Temple and Schur bounds for V₄ as a triangle with a dangling site

Sites 1, 2 are V³⁺ (s = 1); sites 3, 4 are V⁴⁺ (s = 1/2). H = Σ J Sᵢ·Sⱼ over 4 bonds (model values, cm⁻¹):
J = 100 on 3–4
J = 25 on 1–2
J = 20 on 1–3
J = 16 on 2–3
Bound E(S), the lowest energy of total spin S, and find the ground state's spin.

Bounds are rounded outwards (lower ones down, upper ones up), and the squared elements w and the terms of Schur's sum are rounded up. Errors and differences come from the printed numbers.

With S(…) summing spins, H is H₀ = 25 S₁·S₂ + 100 S₃·S₄ plus V = 20 S₁·S₃ + 16 S₂·S₃. If S(1,2) and S(3,4) have spins a and b, H₀ has Kambe's levels ε = 12.5 a(a+1) + 50 b(b+1) − 125. Piece by piece,
  16 S₃·S(1,2) ≥ −16×(1/2)×(2 + 1) = −24
  4 S₁·S₃ ≥ −4×(1/2)×(1 + 1) = −4
Pairs in several pieces get their full J: 16 + 4 = 20 on 1–3. So V ≥ −24 − 4 = −28.

By Weyl, a sector's nth level is at least its nth ε − 28; ρ is this bound for n = 2. Its first Kambe state has ⟨H⟩ = η ≥ E, where each bond of V adds J × projection factors × the dot product of the groups it joins. V's squared elements w to other states follow from 6j symbols, and only nonzero ones are listed. Temple gives E ≥ η − Σw/(ρ − η) if η < ρ. The Schur complement gives E ≥ L if L < ρ and Σ w/(ε − 28 − L) ≤ η − L.

S = 1, 4 multiplets: (a, b) = (1, 0) at ε = −100, (0, 1) at −25, (1, 1) at 0, (2, 1) at 50.
  η = −100 + 0 + 0 = −100, and ρ = −53.
  To (0, 1) at −25: w = (20 − 16)²×1/6 < 2.667
  To (1, 1) at 0: w = (20 + 16)²×1/8 = 162
  To (2, 1) at 50: w = (20 − 16)²×5/24 < 3.334
  Temple: E ≥ −100 − 168.001/47 ≥ −103.58.
  Schur: L = −102.27 works, as 2.667/49.27 + 162/74.27 + 3.334/124.27 ≤ 0.055 + 2.182 + 0.027 = 2.264 ≤ 2.27.

S = 0, 2 multiplets: (a, b) = (0, 0) at ε = −125, (1, 1) at 0.
  η = −125 + 0 + 0 = −125, and ρ = −28.
  To (1, 1) at 0: w = (20 − 16)²×1/2 = 8
  Temple: E ≥ −125 − 8/97 ≥ −125.09.
  Schur: L = −125.09 works, as 8/97.09 ≤ 0.083 ≤ 0.09.

Diagonalization certifies −101.81666 ≤ E(1) ≤ −101.81665. Errors from that upper end, relative to η − E ≈ −100 + 101.81665 = 1.81665, with Schur and Ritz keeping the lowest Kambe states exactly:
  Weyl: ≥ −128 (1441%)
  Temple: ≥ −103.58 (97.1%)
  1 state: ≥ −102.27 (25%), ≤ −100 (100%)
  2 states: ≥ −102.27 (25%), ≤ −100.03 (98.3%)
  3 states: ≥ −101.81683 (<0.01%), ≤ −101.795 (1.2%)

For other spins Weyl gives E(2) ≥ −78 from (2, 0), E(3) ≥ 22 from (2, 1). So S = 0 is lowest, by between −101.81666 + 125 = 23.18334 and −101.81665 + 125.09 = 23.27335 cm⁻¹.